A Delsarte–Yudin test of orthogonal simplices with 2, 2, 2 and 4 vertices as a ground state of 1/r on S⁵

N = 10 classical particles lie on the unit sphere in ℝ⁶, and r is the chord between two. The energy E sums 1/r over all 45 pairs, and E₀ is its minimum. The candidate is the vertices of regular simplices of 2, 2, 2 and 4 points, centred at 0 in mutually orthogonal subspaces.

Bounds are rounded outwards (lower ones down, upper ones up). Unlike other decimals, differences from a bound (also as percentages) use its printed value.

The simplices contain 3 pairs with inner product −1 and 6 pairs with inner product −1/3, and the other 36 pairs are orthogonal.

With t = x·y = 1 − r²/2, a pair has f(t) = 1/(2 − 2t)^(1/2). The zonal polynomials of S⁵ are P₁ = t, P₂ = (6t² − 1)/5, P₃ = (8t³ − 3t)/5, P₄ = (80t⁴ − 48t² + 3)/35, … Decimals are calculated from unrounded values, and then rounded.
t | partners n (mean) | f | P₂ | P₃ | P₄
−1 | 3/5 | 0.5 | 1 | −1 | 1
−1/3 | 6/5 | 0.6123724 | −1/15 | 19/135 | −109/2835
0 | 36/5 | 0.7071068 | −1/5 | 0 | 3/35
So E/N = ½ Σ n f = 3.063008. The candidate's structure factors S_k = 1 + Σ n P_k are S₁ = 0, S₂ = 2/25, S₃ = 128/225, S₄ = 10258/4725, so it's a 1-design. Any configuration's S_k are sums of squares, and for h = Σ c_k P_k,
2E/N = 10c₀ − h(1) + Σ n (f − h) + Σ_(k≥1) c_k S_k.
A bound needs h ≤ f and c₁, c₂, … ≥ 0.

Interpolating f at its own −1, −1/3, −1/3, 0, 0 gives Newton coefficients 0.5, 0.1685587, 0.09162151, 0.0720686, 0.06101422, and h = 0.7541187 + 0.418713 P₁ + 0.2464999 P₂ + 0.1085994 P₃ + 0.02669372 P₄. It proves E₀/N ≥ 2.99328, and misses the candidate by (c₂S₂ + c₃S₃ + c₄S₄)/2 ≈ 0.0697.

In an ideal 2-design, the 9 partners would have Σt = −1, Σt² = 2/3. Radau quadrature puts them at −1 and the root of 24t + 1, with weights 0.65, 8.35. The divided differences of f at −1, −1/24, −1/24 are
order 0: 0.5, 0.6928203, 0.6928203
order 1: 0.2012038, 0.3325538
order 2: 0.1370608
Newton's products expand as
t + 1 = 1 + P₁
(t + 1)(t + 1/24) = 5/24 + (25/24) P₁ + (5/6) P₂
So h = 0.7297582 + 0.3439755 P₁ + 0.1142173 P₂. The slack f − h = (t + 1)(t + 1/24)² f⁽³⁾(ξ)/6 is nonnegative, like every derivative of f. Hence E₀/N ≥ (10c₀ − h(1))/2 ≈ (10 × 0.7297582 − 1.187951)/2, and
3.05481 ≤ E₀/N ≤ 3.06301.

These bounds differ by 0.00820, which is 1.9% of the 0.429 saved over random positions. Of the slack, 35.8% comes from t = −1/3, 8.4% from t = 0 and 55.8% from S₂. The candidate is not a ground state: numerical descent reaches a verified E/N ≤ 3.06271, which is below the candidate's E/N by 0.00030, or 3.7% of the gap. So 3.05481 ≤ E₀/N ≤ 3.06271.

Lower degrees give 3.018 (degree 1, contacts at −0.111).